Kambe's coupling scheme for a Heisenberg magnet on a graph of seven sites and twelve bonds

Site i has spin sᵢ and spin vector Sᵢ (ħ = 1). Find the lowest eigenvalue E₀, and the fields h at which the magnetization jumps when −hΣᵢ Sᵢᶻ is added, for
  (a) H = 2S₁·S₂ + 3S₁·S₆ + 3S₁·S₇ + 3S₂·S₆ + 3S₂·S₇ + 3S₃·S₆ + 3S₃·S₇ + 3S₄·S₆ + 3S₄·S₇ + 3S₅·S₆ + 3S₅·S₇ + S₆·S₇, with all spins 1/2
  (b) H = 2S₁·S₂ + 2S₁·S₆ + 2S₁·S₇ + 2S₂·S₆ + 2S₂·S₇ + 2S₃·S₆ + 2S₃·S₇ + 2S₄·S₆ + 2S₄·S₇ + 2S₅·S₆ + 2S₅·S₇ + 3S₆·S₇, with all spins 1/2
  (c) H = 2S₁·S₂ + S₁·S₆ + S₁·S₇ + S₂·S₆ + S₂·S₇ + S₃·S₆ + S₃·S₇ + S₄·S₆ + S₄·S₇ + S₅·S₆ + S₅·S₇ + 2S₆·S₇, with spin 1/2 on sites 1, 2, 3, 4 and 5; 1 on sites 6 and 7
  (d) H = 3S₁·S₂ + 3S₁·S₆ + 3S₁·S₇ + 3S₂·S₆ + 3S₂·S₇ + 3S₃·S₆ + 3S₃·S₇ + 3S₄·S₆ + 3S₄·S₇ + 3S₅·S₆ + 3S₅·S₇ − 2S₆·S₇, with spin 1 on sites 1, 2, 3, 4 and 5; 1/2 on sites 6 and 7

(a) Let A = S₁ + S₂, B = A + S₃, C = S₄ + S₅, D = B + C, F = S₆ + S₇, S = D + F. Then
  H = 2S₁·S₂ + S₆·S₇ + 3D·F = A² − (3/2)D² − F² + (3/2)S² − 9/4.
These squares commute, a group of spin p has the square p(p + 1), and only the triangle rule ties their spins. For each spin of each group, keep the least sum of the terms within it, with the spins of its two parts that reach it:
  For A, spin 0 gives 0; 1 gives 2
  For B, spin 1/2 from (0, 1/2) gives 0; 3/2 from (1, 1/2) gives 2
  For C, spin 0 gives 0; 1 gives 0
  For D, spin 1/2 from (1/2, 0) gives −9/8; 3/2 from (1/2, 1) gives −45/8; 5/2 from (3/2, 1) gives 2 − 105/8 = −89/8
  For F, spin 0 gives 0; 1 gives −2
  For S, spin 1/2 from (3/2, 1) gives −45/8 − 2 + 9/8 = −13/2; 3/2 from (5/2, 1) gives −89/8 − 2 + 45/8 = −15/2; 5/2 from (5/2, 1) gives −89/8 − 2 + 105/8 = 0; 7/2 from (5/2, 1) gives −89/8 − 2 + 189/8 = 21/2

So E₀ = −15/2 − 9/4 = −39/4, at total spin 3/2. Minimizing each square separately would give −65/4, 67% too low. The slopes of the lower convex hull of the last line are the fields: the magnetization jumps to 5/2 at h = 15/2 and to 7/2 at h = 21/2.

(b) With the same groups,
  H = 2S₁·S₂ + 3S₆·S₇ + 2D·F = A² − D² + (1/2)F² + S² − 15/4.
The least partial sums are
  For A, spin 0 gives 0; 1 gives 2
  For B, spin 1/2 from (0, 1/2) gives 0; 3/2 from (1, 1/2) gives 2
  For C, spin 0 gives 0; 1 gives 0
  For D, spin 1/2 from (1/2, 0) gives −3/4; 3/2 from (1/2, 1) gives −15/4; 5/2 from (3/2, 1) gives 2 − 35/4 = −27/4
  For F, spin 0 gives 0; 1 gives 1
  For S, spin 1/2 from (3/2, 1) gives −15/4 + 1 + 3/4 = −2; 3/2 from (5/2, 1) gives −27/4 + 1 + 15/4 = −2; 5/2 from (5/2, 0) gives −27/4 + 35/4 = 2; 7/2 from (5/2, 1) gives −27/4 + 1 + 63/4 = 10

So E₀ = −2 − 15/4 = −23/4, at total spin 1/2 or 3/2. Minimizing each square separately would give −47/4, 104% too low. The magnetization jumps to 5/2 at h = 4 and to 7/2 at h = 8.

(c) With the same groups,
  H = 2S₁·S₂ + 2S₆·S₇ + D·F = A² − (1/2)D² + (1/2)F² + (1/2)S² − 11/2.
The least partial sums are
  For A, spin 0 gives 0; 1 gives 2
  For B, spin 1/2 from (0, 1/2) gives 0; 3/2 from (1, 1/2) gives 2
  For C, spin 0 gives 0; 1 gives 0
  For D, spin 1/2 from (1/2, 0) gives −3/8; 3/2 from (1/2, 1) gives −15/8; 5/2 from (3/2, 1) gives 2 − 35/8 = −19/8
  For F, spin 0 gives 0; 1 gives 1; 2 gives 3
  For S, spin 1/2 from (3/2, 1) gives −15/8 + 1 + 3/8 = −1/2; 3/2 from (3/2, 0) gives −15/8 + 15/8 = 0; 5/2 from (5/2, 0) gives −19/8 + 35/8 = 2; 7/2 from (5/2, 1) gives −19/8 + 1 + 63/8 = 13/2; 9/2 from (5/2, 2) gives −19/8 + 3 + 99/8 = 13

So E₀ = −1/2 − 11/2 = −6, at total spin 1/2. Minimizing each square separately would give −19/2, 58% too low. The magnetization jumps to 3/2 at h = 1/2, to 5/2 at h = 2, to 7/2 at h = 9/2 and to 9/2 at h = 13/2.

(d) With the same groups,
  H = 3S₁·S₂ − 2S₆·S₇ + 3D·F = (3/2)A² − (3/2)D² − (5/2)F² + (3/2)S² − 9/2.
The least partial sums are
  For A, spin 0 gives 0; 1 gives 3; 2 gives 9
  For B, spin 0 from (1, 1) gives 3; 1 from (0, 1) gives 0; 2 from (1, 1) gives 3; 3 from (2, 1) gives 9
  For C, spin 0 gives 0; 1 gives 0; 2 gives 0
  For D, spin 0 from (1, 1) gives 0; 1 from (1, 0) gives −3; 2 from (1, 1) gives −9; 3 from (1, 2) gives −18; 4 from (2, 2) gives 3 − 30 = −27; 5 from (3, 2) gives 9 − 45 = −36
  For F, spin 0 gives 0; 1 gives −5
  For S, spin 0 from (1, 1) gives −3 − 5 = −8; 1 from (2, 1) gives −9 − 5 + 3 = −11; 2 from (3, 1) gives −18 − 5 + 9 = −14; 3 from (4, 1) gives −27 − 5 + 18 = −14; 4 from (5, 1) gives −36 − 5 + 30 = −11; 5 from (5, 1) gives −36 − 5 + 45 = 4; 6 from (5, 1) gives −36 − 5 + 63 = 22

So E₀ = −14 − 9/2 = −37/2, at total spin 2 or 3. Minimizing each square separately would give −109/2, 195% too low. The magnetization jumps to 4 at h = 3, to 5 at h = 15 and to 6 at h = 18.